Onsager's bound for 180 ions in a quartic trap

180 classical point ions move in three dimensions, each of charge q = 1. A pair at distance r has the energy qq′/r, and the trap gives each particle ρ⁴/4 + 2ρ²/2, where ρ is its distance from the centre. Enclose the lowest energy E₀.

Bounds are rounded outwards (lower ones down, upper ones up). Gaps come from the printed bounds.

Onsager's idea is to smear each charge over a ball of radius a. By Newton's theorem that can only lower the repulsions, and it adds the self-energy 3q²/(5a). The result is a charged fluid, whose energy is convex in its density, so it can't lie below the fluid's equilibrium.

Averaging over the ball takes ρ² to ρ² + (3/5)a² and ρ⁴ to ρ⁴ + 2a²ρ² + (3/7)a⁴. With a = 0.46 (the best in a scan by steps of 0.01), a ball in the well W = ρ⁴/4 + 1.7884ρ²/2 thus has the true trap energy plus 0.118325. In equilibrium Gauss's law puts the charge y = ρ²W′ = ρ⁵ + 1.7884ρ³ within ρ, so the fluid runs from ρ = 0 to R = 2.70428, where y = 180. Its energy ∫ (y/ρ + W) dy is the rise of 0.694444ρ⁹ + 2.87421ρ⁷ + 2.87854ρ⁵ between them, which is 8828.0690 with the unrounded edges and coefficients. Correcting 180 trap energies, and removing 180 self-energies of 1.30435, gives E₀ ≥ 8571.98. These other radii do worse:
a | coefficient of ρ²/2 | outer edge | self-energy | lower bound
0.16 | 1.9744 | 2.692 | 3.75 | 8234.5
0.26 | 1.9324 | 2.695 | 2.3077 | 8470.8
0.36 | 1.8704 | 2.699 | 1.6667 | 8551.8
0.56 | 1.6864 | 2.711 | 1.0714 | 8558.1
0.66 | 1.5644 | 2.719 | 0.9091 | 8521.2
0.86 | 1.2604 | 2.739 | 0.6977 | 8397.0
In every row, the inner edge is 0.

The best of 139 numerical descents gives 8571.98 ≤ E₀ ≤ 8580.57. Its particles lie at these ρ:
fluid | crystal | 2a | median distance to the nearest particle
0.00–2.70 | 4 at 0.74–0.75, 44 at 1.63–1.73, 132 at 2.36–2.43 | 0.92 | 0.75

Overlapping balls account for 9.7% of the gap (uncertified, from unrounded values): 554 pairs within 0.92, the closest at 0.73. The rest is the smeared crystal's energy above the fluid's. Relative to the correlation energy, 343.2, by which the crystal undercuts the 8923.78 of a fluid in the true trap, the gap is 2.5%.